Lowest energy at 5/2 flux quanta per cell in an oblique lattice with plane group p1

A spinless charge in the infinite plane has H = (−i∇ − A)² + V, with

V = 0.05 C₁ − 0.1 C₂ + 0.05 C₃
C₁ = sin x
C₂ = cos y
C₃ = cos(x − y)

The coordinates are the phases bᵢ·r of the cell's reciprocal basis, so ∇² = ∂x² + 0.5∂x∂y + 1.25∂y², with energies in units of ħ²b₁²/2m. Reciprocal vectors G = (h, j) have integer entries, and |G|² = h² + 0.5hj + 1.25j². Lengths are in units of 1/b₁. The field B = curl A is uniform, and B times the cell's area is 2π × 5/2. Bound the bottom E₀ of the spectrum.

Bounds are rounded outwards (lower ones down, upper ones up) unless marked ≈, and the factors exp(−X/2) and √(1 − exp(−X)) below are rounded up. Percentages come from the printed numbers.

The cell's area is 4π²/√1.1875, so B ≈ 0.433587696, and without V the Landau levels are (2n + 1)B. Term by term V ≥ −(0.05×1 + 0.1×1 + 0.05×1) = −0.2, and subdividing the cell proves V ≥ v = −0.177. Hence E₀ ≥ B + v ≥ 0.2565. By the diamagnetic inequality, E₀ is also at least its value with no field, which plane waves put above −0.0060. To mix the two, let K = (−i∇ − A)² ≥ B and write H = 0.9K + (0.1K + V). The bracket is at least the bottom of −0.1∇² + V, which plane waves put above −0.0522. So E₀ ≥ 0.9B − 0.0522 ≥ 0.3380, better than either.

Let P project on the lowest Landau level. It turns a wave exp(iG·r) into exp(−X/2) times a unitary, with X = |G|²/2B. These are the waves of V and V²:

wave | G² | sum of coefficients' sizes ≤ | X | exp(−X/2) ≤
C₁ | 1 | 1 | 1.153 | 0.562
C₂ | 1.25 | 1 | 1.441 | 0.487
C₃ | 1.75 | 1 | 2.018 | 0.365
C₄ = cos x | 1 | 1 | 1.153 | 0.562
C₅ = sin y | 1.25 | 1 | 1.44 | 0.487
C₆ = sin(x − y) | 1.75 | 1 | 2.02 | 0.365
C₇ = sin(x + y) | 2.75 | 1 | 3.17 | 0.205
C₈ = cos 2x | 4 | 1 | 4.61 | 0.100
C₉ = sin(2x − y) | 4.25 | 1 | 4.90 | 0.087
C₁₀ = cos(x − 2y) | 5 | 1 | 5.77 | 0.056
C₁₁ = cos 2y | 5 | 1 | 5.77 | 0.056
C₁₂ = cos(2x − 2y) | 7 | 1 | 8.07 | 0.018

So ‖PVP‖ ≤ 0.05×0.562 + 0.1×0.487 + 0.05×0.365 = 0.09505. Each wave leaks out of the level with amplitude √(1 − exp(−X)), so the squared coupling to higher levels is at most (0.05×0.828 + 0.1×0.874 + 0.05×0.932)² ≤ 0.0308. It's also at most ‖PV²P‖, and
V² = 0.0075 − 0.005 C₄ + 0.0025 C₅ − 0.005 C₆ − 0.005 C₇ − 0.00125 C₈ + 0.0025 C₉ − 0.005 C₁₀ + 0.005 C₁₁ + 0.00125 C₁₂
makes that at most 0.0075 + 0.005×0.562 + 0.0025×0.487 + 0.005×0.365 + 0.005×0.205 + 0.00125×0.1 + 0.0025×0.087 + 0.005×0.056 + 0.005×0.056 + 0.00125×0.018 ≤ 0.0154. The two blocks of H are at least B − 0.09505 ≥ 0.33853 and 3B + v ≥ 1.12376. The 2×2 matrix with that diagonal and squared coupling 0.0154 gives E₀ ≥ 0.3193, which is no improvement. From above, the level's Gaussian state damps each wave by exp(−X). Centred at (4/3, 0)π, where C₁ ≈ −0.866, C₂ ≈ 1.000 and C₃ ≈ −0.500, it gives E₀ ≤ 0.3930.

The unitaries for (1, 0) and (0, 1) commute up to exp(±2πi × 2/5), so they reduce to 5×5 clock and shift matrices, times phases exp(iθ₁) and exp(iθ₂). Now let P keep N levels. At each θ, Ritz's method gives an upper bound. Any E < (2N + 1)B + v is a lower one if no eigenvalue falls below it on subtracting [PV²P − (PVP)²]/[(2N + 1)B + v − E] (Schur). The best state's energy is stationary in θ, so a grid of half-spacing δ misses it by at most ½Σ|V(G)|(|h| + |j|)²δ² ≈ 0.175δ², an allowance that the lower bounds include.

N | (2N + 1)B + v | E₀ ≥ | E₀ ≤ | width/(B − E₀) | allowance for θ | time
1 | 1.12 | 0.3715 | 0.3786 | 12% | 2.4×10⁻⁵ | 0.3 s
2 | 1.99 | 0.3746 | 0.3772 | 4.5% | 2.4×10⁻⁵ | 0.3 s
4 | 3.73 | 0.37516 | 0.37538 | 0.38% | 2.6×10⁻⁶ | 0.5 s
8 | 7.19 | 0.3751841 | 0.3751876 | 0.0060% | 2.6×10⁻⁶ | 0.99 s

So 0.3751841 ≤ E₀ ≤ 0.3751876, and the lattice lowers the energy by between 0.0584000 and 0.0584036. The lowest level's upper bound alone finds 94% of the proved 0.0584000. At other fields:

flux quanta | B | E₀ | B − E₀
0 | 0 | [−0.0060, −0.0059] | [0.0059, 0.0060]
2 | 0.34687 | [0.2956, 0.2959] | [0.0509, 0.0513]
5/2 | 0.433587696 | [0.3751841, 0.3751876] | [0.0584000, 0.0584036]
6 | 1.04061 | [0.9404, 0.9407] | [0.0999, 0.1003]